Quantum bond vibrations in an acyclic C₁₄H₁₆ skeleton

In a Su–Schrieffer–Heeger model without Coulomb terms, 14 π electrons in all, each of spin ½, move on 14 carbon atoms, bonded along 1–2–3–4–5–6–7–8–9, 3–13–14, 5–11–12, 7–10. The one-electron matrix h has −t on each of the 13 bonds, and each t is the coordinate of its own untruncated oscillator, with the potential (t − 1)²/κ and the quantum ω. In units of an unstrained bond's hopping, κ = 1 and ω = 0.05. Enclose the ground energy E, counted from the free oscillators' zero-point energy.

Bounds are rounded outwards (lower ones down, upper ones up), and both terms of a bond's energy are rounded so as to lower it. The tables' gaps come from the printed numbers.

At t = 1, det(x + h) = (x − 1)(x + 1)(x¹² − 12x¹⁰ + 51x⁸ − 92x⁶ + 67x⁴ − 18x² + 1). The occupied Hückel levels are −2.181, −1.892, −1.556, −1.000, −0.841, −0.682, −0.272, which before rounding give −16.845. A Lewis structure that doubles 1–2, 3–4, 5–6, 7–10, 8–9, 11–12, 13–14, at t = 2, gives E ≤ −7·3 = −21.

At any geometry the electrons' energy is at least −tr|X|, with X = h − μ, and tr|X| ≤ tr(A + XA⁻¹X)/2 for every matrix A > 0. That is quadratic in the t's, so H lies above a set of softened harmonic oscillators. For μ = 0 and a diagonal A, each atom adds −A/2. A bond gains −ct², with c the mean of 1/A on its two atoms, and its ground energy is −c/(1 − κc) + (ω/2)(√(1 − κc) − 1).
A = 2.4, as in McClelland's bound, gives E ≥ −14·1.2 − 13(0.7143 + 0.006) = −26.1639. Better, take A = 1.9 on the five atoms with one bond, 2.4 on the six atoms with two bonds and 2.8 on the three atoms with three bonds:
four bonds of type 1–2: c = 215/456, 1 − κc = 241/456, energy −0.8922 − 0.0069
one bond of type 1–3: c = 235/532, 1 − κc = 297/532, energy −0.7913 − 0.0064
eight bonds of type 2–3: c = 65/168, 1 − κc = 103/168, energy −0.6311 − 0.0055
So E ≥ −(5·1.9 + 6·2.4 + 3·2.8)/2 − 4·0.8991 − 1·0.7977 − 8·0.6366 = −25.6369.

From above, relaxing the bonds to t = 1 + κp, with p the bond order, moves the levels to −3.40, −2.98, −2.53, −1.94, −1.69, −1.40, −0.75, at an elastic cost of 6.366. From the unrounded levels, that determinant gives E ≤ −23.026, and mixing in states with one phonon and one electron–hole pair gives E ≤ −23.047 (20 ms). The unrounded levels' HOMO–LUMO gap goes from 0.544 to 1.496. The tables give upper minus lower bound relative to the upper bound's gain over Hückel, here 6.202. The choice A = |X|, with μ at the Fermi level, makes the inequality exact at one geometry. At the relaxed one its diagonal is 1.82, 2.27, 2.39, 2.03, 2.44, 1.97, 2.54, 2.25, 1.86, 1.65, 2.26, 1.83, 2.27, 1.82. The first two rows are worked above, and each later bound is a separate certificate with a full matrix A.
A | E ≥ | gap
a number | −26.1639 | 50%
by number of bonds | −25.6369 | 42%
|X| with every t ≈ 1.64 | no bound: the oscillators are unstable | undefined
|X| at the relaxed geometry | −23.145 | 1.6%
optimized (7 ms) | −23.144 | 1.6%

At the relaxed geometry the comparison potential touches the true one and is convex, so for classical nuclei that geometry is the global minimum (to 10⁻⁶ in energy). The optimized A leaves frequencies of 0.41, 0.47, 0.53, 0.56, 0.59, 0.62, 0.64, 0.71, 0.73, 0.75, 0.77, 0.78, 0.79 times ω. Against the determinant it loses 0.118, 0.67% of that in the potential's minimum and 99.33% in zero-point energy, while the phonon admixture gains 0.021. Uncertified:
bonds | Hückel p | relaxed t | mean t in the lower bound
1–2, 13–14 | 0.89 | 1.94 | 1.93
2–3, 3–13 | 0.44 | 1.33 | 1.34
3–4 | 0.70 | 1.82 | 1.80
4–5 | 0.50 | 1.39 | 1.40
5–6 | 0.69 | 1.81 | 1.79
5–11 | 0.42 | 1.32 | 1.33
6–7 | 0.48 | 1.37 | 1.37
7–8 | 0.40 | 1.30 | 1.30
7–10 | 0.77 | 1.88 | 1.87
8–9 | 0.91 | 1.95 | 1.95
11–12 | 0.90 | 1.94 | 1.94

one change | range of relaxed t | E ≥, relaxed A | E ≥, optimized A | E ≤ | gap
ω = 0.03 | as above | −23.098 | −23.098 | −23.039 | 0.95%
ω = 0.3 | as above | −23.733 | −23.707 | −23.141 | 9.0%
ω = 0.5 | as above | −24.204 | −24.136 | −23.205 | 15%
ω = 1 | as above | −25.381 | −25.145 | −23.339 | 28%
κ = 0.1 | 1.04 to 1.09 | −17.464 | −17.464 | −17.448 | 2.7%
κ = 0.2 | 1.08 to 1.18 | −18.084 | −18.084 | −18.056 | 2.3%
κ = 0.3 | 1.11 to 1.28 | −18.707 | −18.707 | −18.667 | 2.2%
κ = 1.2 | 1.34 to 2.15 | −24.437 | −24.436 | −24.328 | 1.4%
κ = 1.5 | 1.40 to 2.44 | −26.393 | −26.392 | −26.271 | 1.3%